Carrying a lower bound's operators from one geometry to the next: the π electrons of the singlet O[C]F with its C–F bond stretched to 3.35 Å

The singlet CHFO (SMILES O[C]F), with its C–F bond stretched from 1.35 to 3.35 Å. Bond lengths in Å: O–C 1.26. We keep 4 electrons in 3 localized RHF/cc-pVDZ orbitals, and freeze the other 20. Filled in the mean field: 1 = π(O–C), 2 = p(F). Empty: 3 = π*(O–C).

Let a_p and b_p remove an up and a down electron from orbital p, and E_pq = a_p†a_q + b_p†b_q. Then H = Σ h_pq E_pq + ½ Σ (pq|rs) (E_pq E_rs − δ_qr E_ps) is defined by these rounded integrals, with h_pq = h_qp and (pq|rs) = (qp|rs) = (rs|pq). Any others are set to zero. That can drop small repulsion integrals, apart from their mean field, which we add to h. With that and the rounding, this H is only a model of the active space. Energies are in millihartree.
h11 = −1747, h22 = −1474, h33 = −1135, h12 = −1, h13 = −108, h23 = −4
(11|11) = 684, (11|22) = 135, (11|33) = 463, (22|22) = 869, (22|33) = 152, (33|33) = 577
(13|13) = 103
(11|13) = 124, (11|23) = −4, (22|13) = −8, (22|23) = 13, (33|13) = −50, (33|23) = −6

E₀ is the lowest energy of this finite-basis H for 4 electrons with total spin 0. ⟨H⟩ is linear in the moments γ_pq = ⟨E_pq⟩ and Γ(pq|rs) = ⟨E_pq E_rs⟩ − δ_qr γ_ps, the spin-free one- and two-electron reduced density matrices (RDMs). As H is real, we can take the state to be real, with γ_pq = γ_qp and Γ(pq|rs) = Γ(rs|pq) = Γ(qp|sr). Minimizing ⟨H⟩ over all values of the moments that meet a chosen set of necessary conditions is a semidefinite program, and gives a lower bound (the variational 2-RDM method, or bootstrap).

Our operators are the excitations E_pq, the triplet excitations M_pq = √6 b_p†a_q, the singlet pairs S_pq = b_q a_p + b_p a_q, the triplet pairs T_pq = √6 a_q a_p, the hole pairs S† and T†, and c_p = √2 a_p and c†. The square roots only clear fractions. Averaging a state over all directions of its spin leaves γ and Γ unchanged, so we always do so, for trial states too. Then γ and Γ determine the averages of our operators' products. Normal ordering gives
⟨E_pq†E_rs⟩ = δ_pr γ_qs + Γ(qp|rs)
⟨M_pq†M_rs⟩ = 3δ_pr γ_qs − Γ(qp|rs) − 2Γ(qs|rp)
⟨S_pq†S_rs⟩ = Γ(pr|qs) + Γ(ps|qr)
For holes, add 2δ_pq w_rs + 2δ_rs w_pq − δ_ps w_rq − δ_rq w_ps to each Γ(pq|rs), where w = δ − γ.

The N-representability conditions that we impose are:
- Sum rules, two for the number of electrons and one for the total spin: Σ γ_pp = 4, Σ_r Γ(pq|rr) = 3γ_pq and Σ_r Γ(pr|rq) = 0.
- Box bounds: 0 ≤ γ_pp ≤ 2, 0 ≤ Γ(pp|qq) ≤ 4, and any other γ is within ±1 and Γ within ±2.
- ⟨A†A⟩ ≥ 0 for each single operator A above.
- The square O†O has ⟨O†O⟩ ≥ 0 for every real combination O of the operators in a chosen basis, so that their moment matrix ⟨A†B⟩ is positive semidefinite. It has a block for each type of operator, and the constant 1 counts as type E. Complete blocks give the P (S, T), Q (S†, T†) and G (E, M) conditions. With only two holes, Q alone would already be exact.

This H is small enough to diagonalize, so we do that first. To make a trial state, we take the main kets of the exact lowest state, and optimize and round their amplitudes. This trial state, which we don't normalize, gives an upper bound. In its kets, pq creates the singlet pair a_p†b_q† + a_q†b_p†, and pp creates a_p†b_p†.
ψ = 200|11 22⟩ − 19|22 33⟩ − 6|13 22⟩
Its energy is U ≈ −4358.802, and its correlation energy, counted from its first ket, is 9.8. The orbitals hold 1.98, 2.00 and 0.02 electrons. By the gap we mean U minus the lower bound, and by a gain or loss a rise or fall of the lower bound. We also solve with complete blocks beforehand, and use that bound and E₀ to judge our progress and decide when to stop.

We start with an empty basis. The bound is then −5527.

At each step we look for single operators or small groups that would rule out the current minimizer, and shortlist them, mainly by cheap estimates that use ψ. We try each candidate by solving again, and keep the one that raises the bound most per operator. Those that we show or work through are picked afterwards: the winner, and a sample that favours large gains and violations. Choices are made before rounding, and ties or very near ties are broken arbitrarily. Gains, losses and computed bounds follow from the rounded gaps, so a very small gain or loss shows as zero. Moments, matrix entries, weights and other diagnostics are each rounded from unrounded values, so they can disagree in the last digits, or show as zero when small. Numbers are computed in floating point unless they are called proved. Proved bounds are rounded outwards, and the windows between them come from the printed numbers, as do percentages. By the minimizer we mean the optimal moments, taken near their analytic centre if they aren't unique.

The dual solution is a certificate: it writes ⟨H⟩ as the bound plus nonnegative terms, such as weighted squares. A term's slack is its value in ψ, so the slacks add up to the gap and show where the bound, or ψ, falls short. In a tight certificate, an operator's square can therefore have a large weight only if the operator nearly annihilates ψ. A certificate's split into squares isn't unique, so squares that we quote in different places can come from different splits.

Step 1. The gap is 1168. We try 22 candidates, and show 8.
Terms with most slack, taking at most one from each block: 172(2 − Γ(13|33)) has 343; 176(2 + Γ(11|13)) has 342.
(a) The minimizer has Γ(11|13) = −2 (−0.06 in ψ; coefficient 248 in ⟨H⟩, counting every term with this moment), γ13 = 0.67 (−0.05 in ψ; coefficient −216 in ⟨H⟩), γ11 = 2, γ33 = 0, Γ(11|11) = 2, Γ(11|33) = 0 and Γ(13|31) = 0. For O = M11 − M13,
⟨O†O⟩ = [3γ11 − 3Γ(11|11)] + [3γ33 − 2Γ(11|33) − Γ(13|31)] − 2[3γ13 − 3Γ(11|13)] = 0.00 + 0.00 − 16.02 = −16.02, against less than 0.1 in ψ.
Adding M11 and M13 would constrain Γ(11|13), whose box-bound term has slack 342. They gain 704.
(b) For O = S11† + S13†,
⟨O†O⟩ = [4 − 4γ11 + 2Γ(11|11)] + [2 − γ11 − γ33 + Γ(11|33) + Γ(13|31)] + 2[2Γ(11|13) − 2γ13] = 0.00 + 0.00 − 10.68 = −10.68, against less than 0.1 in ψ.
Adding S11† and S13† would constrain Γ(11|13), whose box-bound term has slack 342. They gain 704.
(c) The minimizer has Γ(22|23) = −2 (0.00 in ψ; coefficient 26 in ⟨H⟩), γ23 = 0.67 (0.00 in ψ; coefficient −8 in ⟨H⟩), γ22 = 2, Γ(22|22) = 2, Γ(22|33) = 0 and Γ(23|32) = 0. For O = M22 − M23,
⟨O†O⟩ = [3γ22 − 3Γ(22|22)] + [3γ33 − 2Γ(22|33) − Γ(23|32)] − 2[3γ23 − 3Γ(22|23)] = 0.00 + 0.00 − 16.02 = −16.02, against 0 in ψ.
Adding M22 and M23 would constrain Γ(22|23), whose box-bound term has slack 47. They gain 90.
Gains from other candidates: E13 and E33 → 344; M11 and M31 → 381; M13 and M22 → 176; M23 and M33 → 30; S13 and S33 → 344.
We keep M11 and M13. Since M13 puts an electron into the nearly full π(O–C), it nearly annihilates ψ, and its square averages to only 0.054 there. The new certificate has M13 in the square of M13 − 0.9 M11, with weight 55.

In tables, O combines the new operators, and perhaps some already in the basis, so that its square has a negative average at the minimizer.

Steps 2 to 6, showing only what we keep:
step | gap | add | O | ⟨O†O⟩ | in ψ | gain
2 | 464 | M31 | M13 − 0.6 M31 | −5.0 | 1.5 | 198
3 | 266.4 | M22 | M13 − M22 | −12 | 0.1 | 167.1
4 | 99.3 | M23 | M22 − M23 | −16 | 0 | 95.0
5 | 4.29 | M21 | M11 + M21 | −6.0 | 0.01 | 3.78
6 | 0.508 | M12 | M13 + 0.7 M12 − 0.1 M31 | −0.032 | 0.029 | 0.275

With 7 operators added, the gap is 0.233. We stop here, and accept this gap against the 0.011 that complete blocks would leave. We try removing each operator in turn, but drop none.

The sum-of-squares certificate for the conditions that we chose, rounded to rational numbers and verified in exact arithmetic, proves E₀ ≥ −4359.036. These are some of its main squares:
weight | operator | slack
198 | M13 − 0.29 M11 − 0.09 M31 − 0.08 M22 + … | 0.025
148 | M11 + 0.6 M22 − 0.06 M23 + 0.04 M12 + … | 0.025
5.4 | M21 + 0.76 M23 − 0.08 M22 − 0.06 M31 + … | 0.100
0.62 | M23 − 0.6 M22 + 0.47 M12 − 0.03 M31 | 0.012
To see why M13 and M31 go together, note that M13|22 33⟩ = −M31|11 22⟩. These kets have amplitudes −19 and 200 in ψ, so they cancel in M13 − 0.095 M31. Its square averages to 0 in ψ, against 0.054 for M13 alone.
Since M23 puts an electron into the nearly full p(F), it nearly annihilates ψ, and its square averages to about 0 there.

With the trial state, we have proved −4359.036 ≤ E₀ ≤ −4358.802, a window of 0.234, or 2.4% of ψ's correlation energy. Our earlier diagonalization gave E₀ ≈ −4358.813, so the lower bound is off by 0.223 and the upper by 0.011.

The next geometry: the π electrons of the singlet O[C]F with its C–F bond stretched to 2.30 Å. We number each geometry's orbitals to match the last as well as we can, by their names, integrals and mean-field density, and carry each operator over by those numbers. H now has these integrals:
h11 = −1780, h22 = −1674, h33 = −1191, h12 = 2, h13 = −91, h23 = −24
(11|11) = 685, (11|22) = 182, (11|33) = 458, (22|22) = 869, (22|33) = 219, (33|33) = 576
(13|13) = 99, (23|23) = 5
(11|12) = −5, (11|13) = 123, (11|23) = −15, (22|12) = −5, (22|13) = −16, (22|23) = 50, (33|12) = 4, (33|13) = −51, (33|23) = −20
(12|13) = −5, (13|23) = 2

As before, we first diagonalize H, solve with complete blocks, and make a trial state:
ψ = 100|11 22⟩ − 9|22 33⟩ − 3|13 22⟩
Its energy is U ≈ −4634.881, and its correlation energy, counted from its first ket, is 8.9. The orbitals hold 1.98, 2.00 and 0.02 electrons.

With the same 7 operators, the bound is −4645.07 and the gap is 10.19. This is what removing some of them would lose, for the last H and for this one:
operator | loss before | loss now
M11 | 695 | 695
M13 | 641 | 635
M21 | 2.078 | 3.19
M22 | 81.0 | 281.8
M23 | 75.8 | 288.0
M31 | 198.0 | 198.9

Step 1. The gap is 10.19. We try 11 candidates, and show 4.
(a) The minimizer has Γ(23|23) = −2 (0.00 in ψ; coefficient 5 in ⟨H⟩), γ22 = 1.99, γ33 = 0.02 and Γ(23|32) = −0.02. For O = E23 + 0.6 E32,
⟨O†O⟩ = [γ33 + Γ(23|32)] + 0.36[γ22 + Γ(23|32)] + 1.2Γ(23|23) = 0.00 + 0.71 − 2.40 = −1.69, against 0.71 in ψ.
Adding E23 and E32 would constrain Γ(23|23), whose box-bound term has slack 10.0. They gain 9.27.
(b) The minimizer has Γ(22|33) = 0.04. For O = M23 − 0.6 M32,
⟨O†O⟩ = [3γ33 − 2Γ(22|33) − Γ(23|32)] + 0.36[3γ22 − 2Γ(22|33) − Γ(23|32)] + 3.6Γ(23|23) = 0.00 + 2.13 − 7.20 = −5.07, against 2.1 in ψ.
Adding M32 would constrain Γ(23|23), whose box-bound term has slack 10.0. It gains 10.01.
Gains from other candidates: S22 and S33 → 8.97; S22† and S33† → 9.98.
We keep M32, which moves an electron from p(F) to π*(O–C) and flips its spin. The new certificate has M32 in the square of M13 + 0.85 M23 + 0.31 M11 − 0.03 M32 + …, with weight 36, and its cross terms with M32 supply all of the coefficient 5 of Γ(23|23) in ⟨H⟩.

With 1 operator added, the gap is 0.177. We stop here, and accept this gap against the 0.032 that complete blocks would leave. We try removing each operator in turn, but drop none.

The sum-of-squares certificate for the conditions that we chose, rounded to rational numbers and verified in exact arithmetic, proves E₀ ≥ −4635.058. These are some of its main squares:
weight | operator | slack
202 | M13 − 0.29 M11 − 0.08 M31 − 0.06 M22 + … | 0.040
162 | M11 + 0.74 M22 − 0.06 M23 − 0.03 M31 + … | 0.013
39 | M23 − 0.41 M22 + 0.1 M21 + … | 0.122
1.0 | M21 + 0.26 M22 − 0.2 M12 + … | 0.002
Note that M13|22 33⟩ = −M31|11 22⟩. These kets have amplitudes −9 and 100 in ψ, so they cancel in M13 − 0.09 M31. Its square averages to 0 in ψ, against 0.048 for M13 alone.

With the trial state, we have proved −4635.058 ≤ E₀ ≤ −4634.880, a window of 0.178, or 2.0% of ψ's correlation energy. Our earlier diagonalization gave E₀ ≈ −4634.912, so the lower bound is off by 0.146 and the upper by 0.032.

The next geometry: the π electrons of the singlet O[C]F. H now has these integrals:
h11 = −1834, h22 = −2045, h33 = −1323, h12 = −22, h13 = −45, h23 = −67
(11|11) = 690, (11|22) = 259, (11|33) = 442, (22|22) = 844, (22|33) = 380, (33|33) = 575
(12|12) = 3, (13|13) = 87, (23|23) = 46
(11|12) = −10, (11|13) = 119, (11|23) = −34, (22|12) = −12, (22|13) = −41, (22|23) = 123, (33|12) = 12, (33|13) = −51, (33|23) = −41
(12|13) = −12, (12|23) = −8, (13|23) = 5

As before, we first diagonalize H, solve with complete blocks, and make a trial state:
ψ = 200|11 22⟩ − 14|22 33⟩ − 5|11 33⟩ − 4|13 22⟩
Its energy is U ≈ −5201.438, and its correlation energy, counted from its first ket, is 7.4. The orbitals hold 1.99, 2.00 and 0.01 electrons.

With the same 8 operators, the bound is −5203.463 and the gap is 2.025. This is what removing some of them would lose, for the last H and for this one:
operator | loss before | loss now
M11 | 695 | 681
M12 | 0.278 | 9.22
M13 | 505 | 465
M21 | 1.305 | 10.30
M22 | 282.4 | 658
M23 | 112.5 | 359
M31 | 189.0 | 166.4
M32 | 10.01 | 89.1

If a square averages to −v at the minimizer, forcing it up to zero should raise the bound by about kv²/2, where k is its stiffness. A new operator often gains more than that, since it allows other squares too. One extra solve gives the stiffness of every square: 1/k = gᵀ(∇²Φ)⁻¹g, where g is the gradient of that average with respect to the independent moments, and Φ = −μ Σ log det is the interior-point solver's barrier, summed over the blocks and scalar inequalities, at the central path's point with μ = gap/200. These estimates can be a poor guide, so we leave them out at steps where box bounds account for much of the gap, and out of a step's table, or its set of worked examples, if that has an estimate far above the gap.

Step 1. The gap is 2.025. We try 12 candidates, and show 8.
Terms with most slack: the square of M23 + 0.55 M21 + 0.27 M11 + 0.2 M22 + … with weight 99 has 1.1; the square of S22† with weight 180 has 0.45.
(a) The minimizer has Γ(22|22) = 1.983 (1.999 in ψ) and Γ(23|23) = −0.12 (−0.05 in ψ; coefficient 46 in ⟨H⟩). For A = S22† and B = S33†,
⟨A†A⟩ = 4 − 4γ22 + 2Γ(22|22) = 0
⟨A†B⟩ = 2Γ(23|23) = −0.24, ⟨B†B⟩ = 4 − 4γ33 + 2Γ(33|33) = 3.96
So O = A + 0.06B has ⟨O†O⟩ = −0.015, against 0.0049 in ψ.
Adding S22† and S33† would give the enlarged matrix the lowest eigenvalue −0.015, whose eigenvector's square has stiffness 9100, which suggests a gain of 1.0. They gain 1.929.
(b) The minimizer has Γ(22|22) = 1.983 (1.999 in ψ), Γ(23|23) = −0.12 (−0.05 in ψ; coefficient 46 in ⟨H⟩), Γ(12|12) = −0.001 (0.003 in ψ; coefficient 3 in ⟨H⟩), γ11 = 1.988, γ22 = 1.991, γ33 = 0.02, Γ(11|11) = 1.980, Γ(13|13) = −0.15 and Γ(33|33) = 0.02. For O = S11† + S22† + 0.1 S33†,
⟨O†O⟩ = [4 − 4γ11 + 2Γ(11|11)] + [4 − 4γ22 + 2Γ(22|22)] + 0.01[4 − 4γ33 + 2Γ(33|33)] + 4Γ(12|12) + 0.4Γ(13|13) + 0.4Γ(23|23) = 0.008 + 0.002 + 0.040 − 0.004 − 0.060 − 0.048 = −0.062, against 0.0001 in ψ.
Adding S11†, S22† and S33† would give eigenvalue −0.035 and stiffness 2500, so we expect 1.5. They gain 1.972.
(c) The minimizer has Γ(13|31) = −0.008 (0.000 in ψ; coefficient 87 in ⟨H⟩). For A = E13, B = E31 and C = E11,
⟨A†A⟩ = γ33 + Γ(13|31) = 0.0123
⟨A†B⟩ = Γ(13|13) = −0.1504, ⟨B†B⟩ = γ11 + Γ(13|31) = 1.98
⟨A†C⟩ = γ13 + Γ(11|13) = −0.080, ⟨B†C⟩ = Γ(11|13) = −0.04, ⟨C†C⟩ = γ11 + Γ(11|11) = 3.97
So O = A + 0.08B + 0.02C has ⟨O†O⟩ = −0.00083, against 0.00019 in ψ.
Adding E11, E13 and E31 would give eigenvalue −0.00089 and stiffness 88000, so we expect 0.035. They gain 0.029.
Gains from other candidates: E13, E22 and E31 → 0.027; S11† and S22† → 0.030; S11† and S33† → 1.905; S13† and S22† → 0.137; S13† and S33† → 0.061.
We keep S22† and S33†. Note that S22†|11 33⟩ = S33†|11 22⟩. These kets have amplitudes −5 and 200 in ψ, so they cancel in S22† + 0.025 S33†. Its square averages to 0 in ψ, against 0.0025 for S22† alone. The new certificate has S33† in the square of S22† + 0.03 S33†, with weight 347, and its cross terms with S33† supply 38 of the coefficient 46 of Γ(23|23) in ⟨H⟩.

With 2 operators added, the gap is 0.096. We stop here, and accept this gap against the 0.053 that complete blocks would leave. We try removing each operator in turn, but drop none.

The sum-of-squares certificate for the conditions that we chose, rounded to rational numbers and verified in exact arithmetic, proves E₀ ≥ −5201.534. These are some of its main squares:
weight | operator | slack
218 | M13 − 0.26 M11 − 0.07 M31 + 0.03 M12 + … | 0.032
194 | M22 + 0.81 M11 − 0.29 M23 + 0.11 M21 + … | 0.048
43 | M11 + 0.97 M23 + 0.11 M21 − 0.03 M32 + … | 0.010
Note that M13|22 33⟩ = −M31|11 22⟩. These kets have amplitudes −14 and 200 in ψ, so they cancel in M13 − 0.07 M31. Its square averages to 0 in ψ, against 0.029 for M13 alone.

With the trial state, we have proved −5201.534 ≤ E₀ ≤ −5201.437, a window of 0.097, or 1.3% of ψ's correlation energy. Our earlier diagonalization gave E₀ ≈ −5201.491, so the lower bound is off by 0.043 and the upper by 0.054.

Here is a summary, with the gap that each H has if we give it the final basis, or complete blocks:
C–F in Å | gap at first | added | dropped | kept | gap then | with the final basis | with complete blocks
3.35 | 1168 | 7 | 0 | 7 | 0.233 | 0.063 | 0.011
2.3 | 10.19 | 1 | 0 | 8 | 0.177 | 0.042 | 0.032
1.35 | 2.025 | 2 | 0 | 10 | 0.096 | 0.096 | 0.053